The saturation field of the spin-1 Ising–Heisenberg distorted diamond chain with single-ion anisotropy

Each cell n ∈ ℤ has spins aₙ, bₙ and cₙ of length 1 (ħ = 1), and

H = H₀ − h Sᶻ_total, with H₀ = Σₙ [aᶻₙbᶻₙ + cᶻₙaᶻₙ₊₁ + 0.5 bₙ·cₙ + 0.25 (aₙ·cₙ + bₙ·aₙ₊₁) − (aᶻₙ)² − (bᶻₙ)² − (cᶻₙ)²].

Bracket h_sat, the least h at which the polarized state is a ground state.

Bounds and percentage ranges are rounded outwards (lower ends down, upper ends up). Excesses come from the printed numbers.

The polarized state has ⟨H₀⟩ = 2 × 1 + 0.5 × 1 + 2 × 0.25 × 1 − 3 × 1 = 0 per cell. A magnon (one spin lowered by a step) of momentum k costs an eigenvalue of h + T, where the Hermitian matrix T has

T_aa = −1.5, T_bb = −0.75, T_cc = −0.75, T_ab = 0.25 e^(−ik), T_ac = 0.25, T_bc = 0.5.

With u = cos k, det(h + T) = h³ − 3h² + 2.4375h + 0.0625u − 0.375. This is (h − 1.25)(h² − 1.75h + 0.25) at k = 0 and (h − 1)(h − 1.75)(h − 0.25) at k = π. Over all k, the largest root in h occurs at k = π. Below it a magnon lowers the energy, so h_sat ≥ h₁ = 1.75, where det(h + T) = 0.0625(u + 1).

For each spin let ν = s − Sᶻ and β = S⁺/√(2s). Then, summing the quadratic form over sites, H = const + β†(h + T)β + V, with

V = Σₙ [ν(aₙ)ν(bₙ) + ν(cₙ)ν(aₙ₊₁) + 0.5 ν(bₙ)ν(cₙ) + 0.25 [ν(aₙ)ν(cₙ) + ν(bₙ)ν(aₙ₊₁)] + (h − 3.5) ν(aₙ)(ν(aₙ) − 1)/2 + (h − 2.75) ν(bₙ)(ν(bₙ) − 1)/2 + (h − 2.75) ν(cₙ)(ν(cₙ) − 1)/2].

At h = 1.75, with |A|² = A†A, β†(h + T)β = Σₙ [(1/4) |b⁺ₙ + c⁺ₙ|² + (1/16) |a⁺ₙ + 2c⁺ₙ|² + (1/16) |2b⁺ₙ + a⁺ₙ₊₁|²]. Magnons attract through ν(aₙ)(ν(aₙ) − 1), ν(bₙ)(ν(bₙ) − 1) and ν(cₙ)(ν(cₙ) − 1), so h₁ might not suffice.

N magnons that change H₀ by E prove h_sat ≥ −E/N. A site named twice is lowered twice. On Bloch sums of the magnon pairs a₁a₁, a₁c₁, b₁b₁ and b₁a₂ with momentum 0, H₀ changes by [[−5, 0.25, 0, 0.25], [0.25, −2, 0, 0], [0, 0, −3.5, 0.25], [0.25, 0, 0.25, −2]], with lowest level at most −5.0413, so h_sat ≥ 2.5206, above h₁. Each row below limits the span from the first magnon to the last, in sites ordered a₁, b₁, c₁, a₂, …, which cramps the larger N.

N | greatest span | states | momentum | mean span | h_sat ≥ | above h₁?
2 | 48 | 147 | 0 | 0.03 | 2.52162 | yes
3 | 24 | 972 | π | 13.2 | 2.26281 | yes
4 | 12 | 1290 | 0 | 6.1 | 2.52159 | yes
5 | 8 | 1134 | π | 6.3 | 2.33757 | yes
6 | 6 | 648 | 0 | 6.0 | 2.50844 | yes

The two magnons favour a₁a₁ (98%), a₁c₁ (0.74%) and b₁a₂ (0.74%), with the rest spread over other configurations.

From above, H is the sum of the translates of

K = aᶻ₁bᶻ₁ + cᶻ₁aᶻ₂ + (1/2) b₁·c₁ + (1/4) (a₁·c₁ + b₁·a₂) − (1/2) [(aᶻ₁)² + (aᶻ₂)²] − (bᶻ₁)² − (cᶻ₁)² − h[(1/2) (aᶻ₁ + aᶻ₂) + bᶻ₁ + cᶻ₁],

whose polarized state lies below all its states with 1, 2, 3 and 4 magnons beyond h ≈ 1.750, 2.52591, 2.195 and 2.514 respectively (no larger number needs more than the highest of these), so h_sat ≤ 2.5260. Longer runs of sites, and added terms that cancel between translates, give these upper bounds:

best cluster tried of each length | equal shares | best terms added | excess over 2.52162 | time
a₁…a₂ | 2.5260 | 2.5260 | 0.17% | 0.06 s
b₁…c₂ | 2.532 | 2.52178 | 0.0063% | 0.1 s
a₁…c₂ | 3.786 | 2.52167 | 0.0020% | 0.8 s

So 2.52162 ≤ h_sat ≤ 2.52167, which exceeds h₁ by 44.0 to 44.1%. The lower bound comes from the row with N = 2 and greatest span 48, and the upper from the row a₁…c₂, by separate certificates that are not printed.

With coupling g on (aᶻₙ)² + (bᶻₙ)² + (cᶻₙ)², and 2, 3 and 4 magnons kept within spans of only 32, 16 and 10 sites, which can understate or hide their binding:

g | h₁ | reached at | from 2 to 4 magnons | best upper bound on a₁…c₂
−0.25 | 2.5 | k = π | 2.5470 (N = 2) | 2.5480
−0.5 | 2.25 | k = π | 2.5335 (N = 2) | 2.5338
−1.5 | 1.25 | k = π | 2.5160 (N = 2) | 2.5161
−2 | 0.75 | k = π | 2.5127 (N = 2) | 2.5128